Proving Temple's hypothesis for ¹A₁, ³B₂ and ¹B₂ in Li₂H⁵⁺ (isosceles triangle with apex angle 120°, R = 1 bohr)

Two electrons move in the continuum around fixed nuclei: Li(1) and Li(2) are each a distance R from H, at an angle of 120°, where R = 1. In atomic units Ĥ = h₁ + h₂ + 1/r₁₂, with h = −∇²/2 − 3/r_Li(1) − 1/r_H − 3/r_Li(2). Energies omit the nuclear repulsion, 2·3/1 + 9/1.732 ≈ 11.196. The point group is C2v, with Li(1) at (0, 0.87, −0.07), H at (0, 0, 0.43) and Li(2) at (0, −0.87, −0.07). In each of the sectors ¹A₁ (totally symmetric), ³B₂ (transforming like y) and ¹B₂, the levels are E₀ ≤ E₁ ≤ …, with each multiplet counted once. How much repulsion must a bound on E₁ keep for Temple's inequality to bound E₀?

Bounds are rounded outwards (lower ones and ρ down, upper ones up). Gaps and widths come from the printed numbers, and the gaps are rounded up.

For a normalized ψ of K symmetrized correlated Gaussians, λ = ⟨Ĥ⟩ is an upper bound and r = (Ĥ − λ)ψ is the residual. If λ < ρ ≤ E₁, then (Ĥ − E₀)(Ĥ − ρ) ≥ 0, which gives Temple's E₀ ≥ λ − ‖r‖²/(ρ − λ). Even with half its kinetic energy, h is certified to stay above −13.1. So with T the electrons' kinetic energy and any s > 0, Ĥ + c ≥ (T + s)/2 for c = 26.2 + s/2. Dividing the product by Ĥ + c discounts the residual's short wavelengths, and gives the weighted bound E₀ ≥ λ − μ(ρ + c)/(ρ − λ) for a certified μ ≥ 2⟨r|(T + s)⁻¹|r⟩. Both norms are rounded up far enough to cover the rounding of λ.

The states of h below −1.28 are counted by the eigenvalues above 1 of its Birman–Schwinger kernel. Expanding that in 1950 Sturmians, with a bound on the rest, shows that eigenvalue number 28 is at most 0.978, so there are only 27: 11×a₁ + 7×b₂ + 6×b₁ + 3×a₂. Gaussian orbitals |i⟩ approximate those, and 6×a₁ + 3×b₁ + 3×b₂ + a₂ more, marked °, allow for correlation. Bounds on their residuals prove h ≥ Σ eᵢ|i⟩⟨i| − 1.28(1 − P), where P projects on all 40. These are the main ones used below, with their radius about the centre of charge, their mean inverse distance from each kind of centre (which shows where they sit) and their e:

orbital | √⟨r²⟩ | ⟨1/r_Li(1)⟩ | ⟨1/r_H⟩ | e
1a₁ | 0.920 | 1.69 | 1.22 | −7.569
1b₂ | 1.01 | 1.88 | 1.00 | −7.051
2a₁ | 1.09 | 1.08 | 1.66 | −4.245
3a₁ | 1.3 | 0.91 | 0.84 | −3.607
2b₂ | 1.7 | 0.75 | 0.74 | −2.767
3b₂ | 2.1 | 0.68 | 0.55 | −2.631
6a₁ | 2.5 | 0.50 | 0.64 | −2.040
12a₁° | 2.0 | 0.81 | 1.45 | −1.118
8b₂° | 1.7 | 1.27 | 0.99 | −0.719
10b₂° | 2.1 | 1.61 | 0.74 | −0.214

Without repulsion a configuration has its bare energy, the sum of its e. A state with an electron outside P is only known to lie above −7.569 − 1.28 = −8.849, a ceiling on every bound from these orbitals. Bazley's projection restores part of the repulsion: by Cauchy–Schwarz, 1/r₁₂ is at least the operator that is (Q r₁₂ Q)⁻¹ on a set Q of configurations and 0 elsewhere, so that replacement lowers every level. A bound is set either by an eigenvalue of the matrix inside Q or by something left outside. Q starts from the lowest two configurations. Each later step adds the lowest one outside if that holds the bound down, and otherwise the one that gains most at that step. The first few give a certificate: with their bare energies D on a diagonal and a rounded matrix M ≥ Q r₁₂ Q, completing squares in D + M⁻¹ − x leaves as many negative ones as there are eigenvalues below x. That is done with the exact M⁻¹ and shown rounded, without terms under 0.0005, and rounding M and x can leave it a little below the table's row for the same configurations. The conclusions use each table's last row, and not these short certificates. Each table also shows how far below λ the two bounds on E₀ fall with that ρ, rounded up.

¹A₁ has 17·18/2 (a₁⊗a₁) + 10·11/2 (b₂⊗b₂) + 9·10/2 (b₁⊗b₁) + 4·5/2 (a₂⊗a₂) = 263 configurations. With K = 256 (92 s), λ = −14.1764697, ‖r‖² = 0.330, s = 5, c = 28.7 and μ = 2.74×10⁻⁶.

added to Q | its bare energy | ρ set by | ρ | ρ − λ | Temple gap | weighted gap
nothing |  | (1b₂)² | −14.102 | 0.0744697 | 4.44 | 0.0005372
(1a₁)² | −7.569 − 7.569 = −15.138 | (1b₂)² | −14.102 | 0.0744697 | 4.44 | 0.0005372
(1b₂)² | −7.051 − 7.051 = −14.102 | Q's matrix | −13.019 | 1.1574697 | 0.286 | 0.0000372
1a₁ 2a₁ | −7.569 − 4.245 = −11.814 | Q's matrix | −12.992 | 1.1844697 | 0.279 | 0.0000364
1b₂ 3b₂ | −7.051 − 2.631 = −9.682 | Q's matrix | −12.976 | 1.2004697 | 0.275 | 0.0000359
1a₁ 3a₁ | −7.569 − 3.607 = −11.176 | Q's matrix | −12.964 | 1.2124697 | 0.273 | 0.0000356
1b₂ 10b₂° | −7.051 − 0.214 = −7.265 | Q's matrix | −12.952 | 1.2244697 | 0.270 | 0.0000353
all 263 |  | Q's matrix | −12.804 | 1.3724697 | 0.241 | 0.0000318

Dropping the repulsion already gives ρ > λ. For the first three, with x = −12.994:

rows of M | rows of M⁻¹, to four decimals | diagonal of D + M⁻¹ − x
1.166  −0.475  0.091 | 1.0152  0.3899  0.0163 | −1.1288
−0.475  1.249  −0.289 | 0.3899  0.9959  0.2032 | −0.1121
0.091  −0.289  1.242 | 0.0163  0.2032  0.8512 | 2.0312

The quadratic form is about 2.031(v₃ + 0.008v₁ + 0.100v₂)² − 1.129(v₁ − 0.344v₂)² + 0.0011v₂². Outside Q nothing is below 1a₁ 3a₁ at −11.176, so E₁ ≥ −12.994, against the table's −12.992.

³B₂ has 17·10 (a₁⊗b₂) + 9·4 (b₁⊗a₂) = 206 configurations. With K = 256 (90 s), λ = −13.97596055, ‖r‖² = 0.332, s = 5, c = 28.7 and μ = 1.80×10⁻⁶.

added to Q | its bare energy | ρ set by | ρ | ρ − λ | Temple gap | weighted gap
nothing |  | 1b₂ 2a₁ | −11.296 | 2.67996055 | 0.124 | 0.00001169
1a₁ 1b₂ | −7.569 − 7.051 = −14.620 | 1b₂ 2a₁ | −11.296 | 2.67996055 | 0.124 | 0.00001169
1b₂ 2a₁ | −7.051 − 4.245 = −11.296 | 1b₂ 3a₁ | −10.658 | 3.31796055 | 0.101 | 0.00000979
1b₂ 3a₁ | −7.051 − 3.607 = −10.658 | Q's matrix | −10.596 | 3.37996055 | 0.0983 | 0.00000965
2a₁ 3b₂ | −4.245 − 2.631 = −6.876 | Q's matrix | −10.587 | 3.38896055 | 0.0980 | 0.00000963
1b₂ 6a₁ | −7.051 − 2.040 = −9.091 | Q's matrix | −10.579 | 3.39696055 | 0.0978 | 0.00000961
1b₂ 12a₁° | −7.051 − 1.118 = −8.169 | Q's matrix | −10.573 | 3.40296055 | 0.0976 | 0.00000959
all 206 |  | Q's matrix | −10.523 | 3.45296055 | 0.0962 | 0.00000948

Dropping the repulsion already gives ρ > λ. For the first three, with x = −10.597:

rows of M | rows of M⁻¹, to four decimals | diagonal of D + M⁻¹ − x
1.689  −0.245  −0.196 | 0.6161  0.1032  0.0782 | −3.4069
−0.245  1.470  −0.010 | 0.1032  0.6976  0.0175 | −0.0014
−0.196  −0.010  1.558 | 0.0782  0.0175  0.6518 | 0.5908

The quadratic form is about −3.407(v₁ − 0.030v₂ − 0.023v₃)² + 0.593(v₃ + 0.033v₂)² + 0.0011v₂². Outside Q nothing is below 1a₁ 2b₂ at −10.336, so E₁ ≥ −10.597, against the table's −10.596.

¹B₂ has 17·10 (a₁⊗b₂) + 9·4 (b₁⊗a₂) = 206 configurations. With K = 256 (86 s), λ = −12.9157409, ‖r‖² = 0.280, s = 5, c = 28.7 and μ = 2.84×10⁻⁶.

added to Q | its bare energy | ρ set by | ρ | ρ − λ | Temple gap | weighted gap
nothing |  | 1b₂ 2a₁ | −11.296 | 1.6197409 | 0.173 | 0.0000306
1a₁ 1b₂ | −7.569 − 7.051 = −14.620 | 1b₂ 2a₁ | −11.296 | 1.6197409 | 0.173 | 0.0000306
1b₂ 2a₁ | −7.051 − 4.245 = −11.296 | 1b₂ 3a₁ | −10.658 | 2.2577409 | 0.125 | 0.0000227
1b₂ 3a₁ | −7.051 − 3.607 = −10.658 | Q's matrix | −10.482 | 2.4337409 | 0.116 | 0.0000213
1b₂ 6a₁ | −7.051 − 2.040 = −9.091 | Q's matrix | −10.470 | 2.4457409 | 0.115 | 0.0000212
1a₁ 8b₂° | −7.569 − 0.719 = −8.288 | Q's matrix | −10.459 | 2.4567409 | 0.114 | 0.0000211
1b₂ 12a₁° | −7.051 − 1.118 = −8.169 | Q's matrix | −10.450 | 2.4657409 | 0.114 | 0.0000211
all 206 |  | Q's matrix | −10.387 | 2.5287409 | 0.111 | 0.0000206

Dropping the repulsion already gives ρ > λ. For the first three, with x = −10.483:

rows of M | rows of M⁻¹, to four decimals | diagonal of D + M⁻¹ − x
0.738  −0.164  −0.090 | 1.4105  0.1920  0.1048 | −2.7265
−0.164  1.276  −0.131 | 0.1920  0.8172  0.0856 | 0.0042
−0.090  −0.131  1.452 | 0.1048  0.0856  0.7029 | 0.5279

The quadratic form is about −2.727(v₁ − 0.070v₂ − 0.038v₃)² + 0.532(v₃ + 0.175v₂)² + 0.0014v₂². Outside Q nothing is below 1a₁ 2b₂ at −10.336, so E₁ ≥ −10.483, against the table's −10.482.

Below, E₀ is enclosed by λ and the smallest gap. Separate Ritz calculations bound E₁ from above. The width of E₀'s enclosure is given relative to the ionization energy (the ion's ground energy, from a separate trial function, less this level's upper bound: −7.565 + 14.176 = 6.611 for ¹A₁, −7.565 + 13.975 = 6.410 for ³B₂, −7.565 + 12.915 = 5.350 for ¹B₂).

sector | leading configurations of E₀ → E₁ (uncertified) | E₀ | width | E₁ | E₁ − E₀
¹A₁ | (1a₁)² (84%) → (1b₂)² (81%) | [−14.1765015, −14.1764697] | 0.00048% | [−12.804, −12.690] | [1.372, 1.487]
³B₂ | 1a₁ 1b₂ (over 99%) → 1b₂ 2a₁ (97%) | [−13.97597003, −13.97596055] | 0.00015% | [−10.523, −10.501] | [3.452, 3.475]
¹B₂ | 1a₁ 1b₂ (97%) → 1b₂ 2a₁ (82%) | [−12.9157615, −12.9157409] | 0.00039% | [−10.387, −10.337] | [2.528, 2.579]

The second Ritz value of ψ's Gaussians, −10.481 in ³B₂ and −10.265 in ¹B₂, is above E₁ and would be a false ρ. The lowest triplet is ³B₂, as the same methods give ³A₁ ≥ −11.016, ³B₁ ≥ −10.555 and ³A₂ ≥ −10.057.